20 bosons with linear and harmonic forces in 3D

In the 3D continuum (ħ = 1), 20 bosons have H = Σ pᵢ²/2 + Σ (rᵢⱼ + rᵢⱼ²/10), with 190 pairs. Bound the lowest energy E at zero total momentum.

Final and intermediate bounds are rounded outwards (lower ones down, upper ones up), with their coefficients rounded in the safe direction. Gaps come from the printed numbers.

1. Hall and Post's identity. At zero total momentum Σ pᵢ² = Σ (pᵢ − pⱼ)²/20, so H is 1/10 of a sum over pairs of h = −∇² + 10r + r².

2. A Coulomb envelope. Positive powers of r are convex in 1/r, so they lie above their tangents, and −∇² − g/r ≥ −g²/(2ℓ + 2)² at angular momentum ℓ.
Touching at r = 0.56, h ≥ −∇² + 12.1408 − 3.487232/r ≥ 12.1408 − 3.487232²/4 ≥ 9.100.
So E ≥ 19·9.100 = 172.9.

3. Local energies. If φu > 0 and Q = r(h − ε)(φu)/φ ≥ 0, then h ≥ ε at that angular momentum, by Barta's inequality. The polynomial u is the series solution of Q = 0, cut off and rounded down.
ε = 10.8, φ = exp(−2.2r − 0.4r²): Q = −ru″ − (2 − 4.4r − 1.6r²)u′ + (4.4 − 13.24r + 6.48r² + 0.36r³)u.
Then u = 1 + 2.2r gives Q ≥ 6.12r − 19.2r² + 14.6r³ + 0.792r⁴ ≥ r(r − 0.626)²(15.59 + 0.792r), term by term.
ε = 11.19, φ = exp(−2.9r − 0.4r²): Q = −ru″ − (2 − 5.8r − 1.6r²)u′ + (5.8 − 17.2r + 5.36r² + 0.36r³)u.
Then u = 1 + 2.9r + 2.74r² gives Q ≥ 7.796r² − 22.46r³ + 15.73r⁴ + 0.9864r⁵ ≥ r²(r − 0.672)²(17.05 + 0.9864r), term by term.
ε = 11.34, φ = exp(−3.5r − 0.4r²): Q = −ru″ − (2 − 7r − 1.6r²)u′ + (7 − 21.19r + 4.4r² + 0.36r³)u.
Then u = 1 + 3.5r + 4.63r² + 2.75r³ gives Q ≥ 0.03r + 0.065r² + 9.466r³ − 23.45r⁴ + 13.76r⁵ + 0.99r⁶ ≥ r³(r − 0.786)²(15.31 + 0.99r), term by term.
ε = 11.40, φ = exp(−3.9r − 0.4r²): Q = −ru″ − (2 − 7.8r − 1.6r²)u′ + (7.8 − 24.21r + 3.76r² + 0.36r³)u.
Then u = 1 + 3.9r + 6.105r² + 4.869r³ + 1.933r⁴ gives Q ≥ 0.01r² + 0.01075r³ + 5.2385r⁴ − 13.922r⁵ + 9.0209r⁶ + 0.69588r⁷ ≥ r⁴(r − 0.72)²(10.0 + 0.69588r), term by term.
The first polynomial gives E ≥ 19·10.8 = 205.2, and the last E ≥ 19·11.40 = 216.6.

4. A trial state. With all 20 in exp(−r²/2), the relative motion has the oscillator energy 57/2, half of it kinetic, and Σ⟨rᵢⱼ⟩ = 190·2√(2/π) ≤ 303.20 and Σ⟨rᵢⱼ²⟩ = 190·3 = 570.

5. The upper bound. Stretching that state by t gives ⟨H⟩ ≤ 57/(4t²) + 303.2t + 57t². At t = 0.43, E ≤ 217.99.

Result: 216.6 ≤ E ≤ 217.99. Relative to the trial state's kinetic energy, (57/4)/0.43² ≈ 77.1, the gaps are 58.5% (Coulomb envelope), 16.6% (first polynomial) and 1.8% (last polynomial). The pair's numerical solution, which guided each ε, would give 217.50 (uncertified).

Second case. 20 bosons have H = Σ pᵢ²/2 + Σ (rᵢⱼ + rᵢⱼ²), with 190 pairs.

1. Hall and Post's identity. At zero total momentum Σ pᵢ² = Σ (pᵢ − pⱼ)²/20, so H is 1/10 of a sum over pairs of h = −∇² + 10r + 10r².

2. A Coulomb envelope.
Touching at r = 0.47, h ≥ −∇² + 16.027 − 4.28546/r ≥ 16.027 − 4.28546²/4 ≥ 11.43.
So E ≥ 19·11.43 ≥ 217.1.

3. Local energies.
ε = 14.8, φ = exp(−1.9r − 1.2r²): Q = −ru″ − (2 − 3.8r − 4.8r²)u′ + (3.8 − 11.21r + 0.88r² + 4.24r³)u.
Then u = 1 + 1.9r gives Q ≥ 3.23r − 11.3r² + 5.91r³ + 8.05r⁴ ≥ r(r − 0.482)²(13.67 + 8.05r), term by term.
ε = 15.14, φ = exp(−2.6r − 1.2r²): Q = −ru″ − (2 − 5.2r − 4.8r²)u′ + (5.2 − 14.7r − 2.48r² + 4.24r³)u.
Then u = 1 + 2.6r + 2.056r² gives Q ≥ 0.004r + 3.8536r² − 12.694r³ + 5.9251r⁴ + 8.7174r⁵ ≥ r²(r − 0.51)²(14.8 + 8.7174r), term by term.
ε = 15.27, φ = exp(−3.3r − 1.2r²): Q = −ru″ − (2 − 6.6r − 4.8r²)u′ + (6.6 − 18.96r − 5.84r² + 4.24r³)u.
Then u = 1 + 3.3r + 4.1r² + 2.384r³ gives Q ≥ 0.004r² + 9.5296r³ − 20.824r⁴ + 3.4614r⁵ + 10.108r⁶ ≥ r³(r − 0.723)²(18.07 + 10.108r), term by term.
ε = 15.32, φ = exp(−3.7r − 1.2r²): Q = −ru″ − (2 − 7.4r − 4.8r²)u′ + (7.4 − 21.81r − 7.76r² + 4.24r³)u.
Then u = 1 + 3.7r + 5.491r² + 4.266r³ + 1.737r⁴ gives Q ≥ 0.004r + 0.0112r² + 0.01649r³ + 5.7357r⁴ − 14.356r⁵ + 4.6087r⁶ + 7.3648r⁷ ≥ r⁴(r − 0.63)²(13.8 + 7.3648r), term by term.
The first polynomial gives E ≥ 19·14.8 = 281.2, and the last E ≥ 19·15.32 ≥ 291.0.

4. A trial state. As in the last case.

5. The upper bound. Stretching that state by t gives ⟨H⟩ ≤ 57/(4t²) + 303.2t + 570t². At t = 0.34, E ≤ 292.3.

Result: 291.0 ≤ E ≤ 292.3. Relative to the trial state's kinetic energy, (57/4)/0.34² ≈ 123, the gaps are 61.1% (Coulomb envelope), 9.0% (first polynomial) and 1.1% (last polynomial). The pair's numerical solution would give 292.0 (uncertified).